A dodecomino in the magnetic field B = 2

· ■ ■ ■ ·
■ ■ ■ ■ ■
■ ■ ■ ■ ·

These unit squares have the origin at the picture's lower left corner. Bound the lowest eigenvalue λ₁ of the continuum (−i∇ − A)², with curl A = B and hard walls.

Bounds, including that on |A|, are rounded outwards (lower ones down, upper ones up). Percentages come from the printed bounds.

The flux is 2×12/2π = 3.82 quanta. Take A = B(−0.7y + 1, 0.3x − 0.7).

hull corner | A/B | squared
(4, 3) | (−1.1, 0.5) | 1.46
(1, 3) | (−1.1, −0.4) | 1.37
(0, 2) | (−0.4, −0.7) | 0.65
(0, 0) | (1, −0.7) | 1.49
(4, 0) | (1, 0.5) | 1.25
(5, 1) | (0.3, 0.8) | 0.73
(5, 2) | (−0.4, 0.8) | 0.8

So |A| ≤ 1.23B, and by the triangle inequality no √λₙ moves faster than 1.23 per unit of B. If the bound so carried for level n exceeds Ritz value n − 1, Lehmann–Goerisch restores tight lower bounds below n. Each step thus spends at least one level. At B = 0, where Lehmann–Goerisch starts the chain from Liu's bound on a higher level, 1.8932 ≤ λ₁ ≤ 1.8933. Each row carries one bound to the next field, checks it against the Ritz value below it, and encloses λ₁ there.

at the old B | new B | carried bound | Ritz | λ₁
λ₂₉ ≥ 39.46 | 0.14 | (√39.46 − 0.1722)² ≥ 37.32 | λ₂₈ ≤ 36.63 | 1.896 to 1.897
λ₂₈ ≥ 36.30 | 0.18 | (√36.30 − 0.0492)² ≥ 35.70 | λ₂₇ ≤ 34.77 | 1.898 to 1.899
λ₂₆ ≥ 33.92 | 0.26 | (√33.92 − 0.0984)² ≥ 32.78 | λ₂₅ ≤ 32.30 | 1.904 to 1.905
λ₂₃ ≥ 31.10 | 0.4 | (√31.10 − 0.1722)² ≥ 29.20 | λ₂₂ ≤ 28.79 | 1.919 to 1.920
λ₂₁ ≥ 28.33 | 0.44 | (√28.33 − 0.0492)² ≥ 27.80 | λ₂₀ ≤ 27.54 | 1.925 to 1.926
λ₂₀ ≥ 27.29 | 0.54 | (√27.29 − 0.123)² ≥ 26.02 | λ₁₉ ≤ 25.66 | 1.941 to 1.942
λ₁₉ ≥ 25.54 | 0.62 | (√25.54 − 0.0984)² ≥ 24.55 | λ₁₈ ≤ 24.30 | 1.956 to 1.957
λ₁₈ ≥ 24.09 | 0.66 | (√24.09 − 0.0492)² ≥ 23.60 | λ₁₇ ≤ 23.34 | 1.965 to 1.966
λ₁₇ ≥ 23.19 | 0.74 | (√23.19 − 0.0984)² ≥ 22.25 | λ₁₆ ≤ 22.01 | 1.983 to 1.984
λ₁₆ ≥ 21.90 | 0.82 | (√21.90 − 0.0984)² ≥ 20.98 | λ₁₅ ≤ 20.80 | 2.004 to 2.005
λ₁₅ ≥ 20.70 | 0.94 | (√20.70 − 0.1476)² ≥ 19.37 | λ₁₄ ≤ 19.22 | 2.038 to 2.039
λ₁₃ ≥ 18.82 | 1.06 | (√18.82 − 0.1476)² ≥ 17.56 | λ₁₂ ≤ 17.34 | 2.077 to 2.078
λ₁₂ ≥ 17.30 | 1.24 | (√17.30 − 0.2214)² ≥ 15.50 | λ₁₁ ≤ 15.44 | 2.143 to 2.144
λ₁₁ ≥ 15.33 | 1.3 | (√15.33 − 0.0738)² ≥ 14.75 | λ₁₀ ≤ 14.68 | 2.168 to 2.169
λ₁₀ ≥ 14.56 | 1.4 | (√14.56 − 0.123)² ≥ 13.63 | λ₉ ≤ 13.53 | 2.210 to 2.211
λ₉ ≥ 13.45 | 1.52 | (√13.45 − 0.1476)² ≥ 12.38 | λ₈ ≤ 12.25 | 2.265 to 2.267
λ₈ ≥ 12.22 | 1.68 | (√12.22 − 0.1968)² ≥ 10.88 | λ₇ ≤ 10.69 | 2.345 to 2.346
λ₇ ≥ 10.65 | 1.72 | (√10.65 − 0.0492)² ≥ 10.33 | λ₆ ≤ 10.21 | 2.366 to 2.367
λ₆ ≥ 10.13 | 2 | (√10.13 − 0.3444)² ≥ 8.056 | λ₅ ≤ 7.956 | 2.52476 to 2.52490

After 19 steps with 1431 quintic functions (9.3 s), 2.52476 ≤ λ₁ ≤ 2.52490, a width of 0.022% of the magnetic shift, which is about 2.52490 − 1.8932 = 0.6317. Also 3.636 ≤ λ₂ ≤ 3.638 and 5.230 ≤ λ₃ ≤ 5.232. The Landau bound λ₁ ≥ B reaches 79% of λ₁, and the diamagnetic bound, which is the field-free 1.8932, reaches 75%. Uncertified, the field-free state has the position covariance C ≈ [0.461, 0.047; 0.047, 0.285], so its shift B² det C/tr C ≈ 0.693 in the best linear gauge is 1.10 times the true one.